Bose–Hubbard model on the square lattice at fixed chemical potential: moment bootstrap

Each site of the infinite square lattice holds any number of bosons, n = b†b. A site has 4 neighbours.
H = −Σ_⟨ij⟩ (b_i†b_j + h.c.) + (3/2) Σ n_i(n_i − 1) − (3/2) Σ n_i.
Bound e, the lowest energy per site over all particle numbers.

Bounds and proved ranges are rounded outwards (lower ends down, upper ends up). Gaps come from the rounded bounds.

For a first lower bound, dropping (b_i − b_j)†(b_i − b_j) ≥ 0 from every bond leaves (3/2)n(n − 1) − (11/2)n on each site. For n = 0, 1, 2, … this convex function starts 0, −11/2, −8, −15/2, −4, so e ≥ −8.

Trial states give the upper bounds −5.995 from a mean-field product with ⟨n⟩ = 2.09 and |⟨b⟩| = 1.40; −6.036 from a product of clusters of 4 sites.

The bootstrap works with the moments of a large periodic lattice's ground state, which stays a ground state when averaged over the space group, complex conjugation and the global phase. Let 1 be a neighbour of site 0, and average over the choices. Then
e = −(3/2)⟨n⟩ + (3/2)⟨b†²b²⟩ − 4⟨b₀†b₁⟩.
Minimizing this under constraints that the ground state obeys gives a lower bound. For any operators O, the matrix ⟨O†O′⟩ is positive (positivity), and ⟨[H, O]⟩ = 0 (stationarity). As no O can lower the energy, the matrix G(O, O′) = ½⟨O†[H, O′] + O′†[H, O]⟩ is positive too (stability). For example,
G(b, b) = (3/2)⟨n⟩ − 3⟨b†²b²⟩ + 4⟨b₀†b₁⟩
G(b†, b†) = −3/2 + (9/2)⟨n⟩ + 3⟨b†²b²⟩ − 4⟨b₀†b₁⟩
G(n, n) = 4⟨b₀†b₁⟩
G(b², b²) = −6⟨b†³b³⟩ + 8⟨b₀†²b₀b₁⟩
G(b†b², b†b²) = −(3/2)⟨b†²b²⟩ − (15/2)⟨b†³b³⟩ − 3⟨b†⁴b⁴⟩ + 8⟨b₀†²b₀b₁⟩ + 4⟨b₀†³b₀²b₁⟩
G(b†², b†²) = 36⟨n⟩ + 36⟨b†²b²⟩ + 6⟨b†³b³⟩ − 16⟨b₀†b₁⟩ − 8⟨b₀†²b₀b₁⟩
G(b, b†b²) = −(3/2)⟨b†²b²⟩ − 3⟨b†³b³⟩ + 4⟨b₀†²b₀b₁⟩

The first rung is positivity for the operators 1, b₀², b₀³, and b, b† and n on site 0 and its 4 neighbours. Later rungs add stationarity and stability, which grow with the moments in use, and these groups of operators with their adjoints (not counting any that the first rung has):
hops (8 operators): b_i†b_j, n_j on bonds at site 0
far (40 operators): b within three steps
two-step (28 operators): b_i†b_k for two-step paths that contain site 0
cubics (42 operators): b_i, n_i b_i, n_i b_j, b_i†b_j² on the hops' bonds
pairs (17 operators): b_i², b_i b_j there
quartics (25 operators): b_i†²b_i², b_i†²b_i b_j, n_i n_j there
integers: ⟨O†(n₀ − m)(n₀ − m − 1)O′⟩ is positive, for m = 0…3 and O of degree 2 or less
Each dual certificate is checked in interval arithmetic. Its residual is controlled by a priori bounds ⟨b†ᵏbᵏ⟩ ≤ 2.9, 5.2, 8.7, 18, … for k = 1, 2, …, which follow from G(bᵏ, bᵏ) ≥ 0.

Each row keeps the earlier constraints. Where there was a choice, the first column shows the gap that each candidate would leave, and the best was taken. Gaps to −6.036 are relative to the size of the best trial state's hopping energy, which is 7.82.
gap if added | added | moments | largest matrix | e ≥ | gap | seconds (other candidates excluded)
– | first rung | 9 | 6 | −8.167 | 27% | 0.03
– | stationarity and stability | 14 | 6 | −8.167 | 27% | 0.02
hops 5.7%, far 27%, two-step 12%, cubics 10%, pairs 27%, quartics 22%, integers 25% | hops | 51 | 14 | −6.478 | 5.7% | 0.05
far 5.6%, two-step 3.8%, cubics 4.1%, pairs 4.8%, quartics 3.9%, integers 5.7% | two-step | 128 | 42 | −6.337 | 3.8% | 0.2
far 3.6%, cubics 3.0%, pairs 3.1%, quartics 2.5%, integers 3.8% | quartics | 254 | 67 | −6.231 | 2.5% | 0.4
far 2.2%, cubics 2.3%, pairs 2.5%, integers 2.5% | far | 275 | 67 | −6.211 | 2.2% | 0.4
cubics 1.7%, pairs 2.2%, integers 2.2% | cubics | 580 | 67 | −6.167 | 1.7% | 2
pairs 1.7%, integers 1.7% | pairs | 580 | 67 | −6.167 | 1.7% | 2
– | integers | 592 | 67 | −6.167 | 1.7% | 3
The last rung has 66 stationarity equations. Its gap is 3.1% without stability, 2.4%* without quartics, 2.3% without far, 2.2% without cubics, 2.1% without two-step, 1.9% without hops and still 1.7% without any one of stationarity, integers or pairs. An asterisk means that the solver stalled short of the optimum, and the entry is the best that was certified with those constraints or some of them.

Some optimal moments of the first and last rungs follow. They are uncertified, and quantities at an optimum use their unrounded values. Extremizing a moment on the last rung, with the energy held below the best trial state's, proves a range for it. A dash marks a first-rung moment that isn't in e.
moment | first rung | last rung | proved range
⟨n⟩ | 2.33 | 2.11 | 2.02 to 2.17
⟨b†²b²⟩ | 3.11 | 3.29 | 3.01 to 3.49
⟨b₀†b₁⟩ | 2.33 | 1.98 | 1.87 to 2.04
⟨n₀n₁⟩ | – | 4.31 | 3.98 to 4.55
⟨b†³b³⟩ | – | 3.65 | 3.16 to 3.98
At the last optimum, G(b, b†b²)² ≤ G(b, b) G(b†b², b†b²) reads 1.61² ≤ 1.23 × 6.22. The density is strictly between 2 and 3, which excludes a Mott insulator of integer filling. In all, −6.167 ≤ e ≤ −6.036. Fitted to the last rung's moments, the operator A ≈ b₀ + 0.28n₀b₀ − 0.38 Σ_j b_j + 0.026n₀ Σ_j b_j − 0.029 Σ_j n_j b_j has ⟨A†A⟩ = 0.0012 before rounding, against 2.1 for its first term alone, so its square is a nearly tight constraint.

With stationarity, stability, hops, two-step and quartics added, at other chemical potentials:
coefficient of Σ n | e ≥ | trial state's e | ⟨n⟩
0 | −3.45 | −3.28 | 1.28 to 1.72
−3/4 | −4.74 | −4.56 | 1.55 to 1.98
−9/4 | −7.92 | −7.70 | 2.08 to 2.51
−3 | −9.80 | −9.55 | 2.34 to 2.77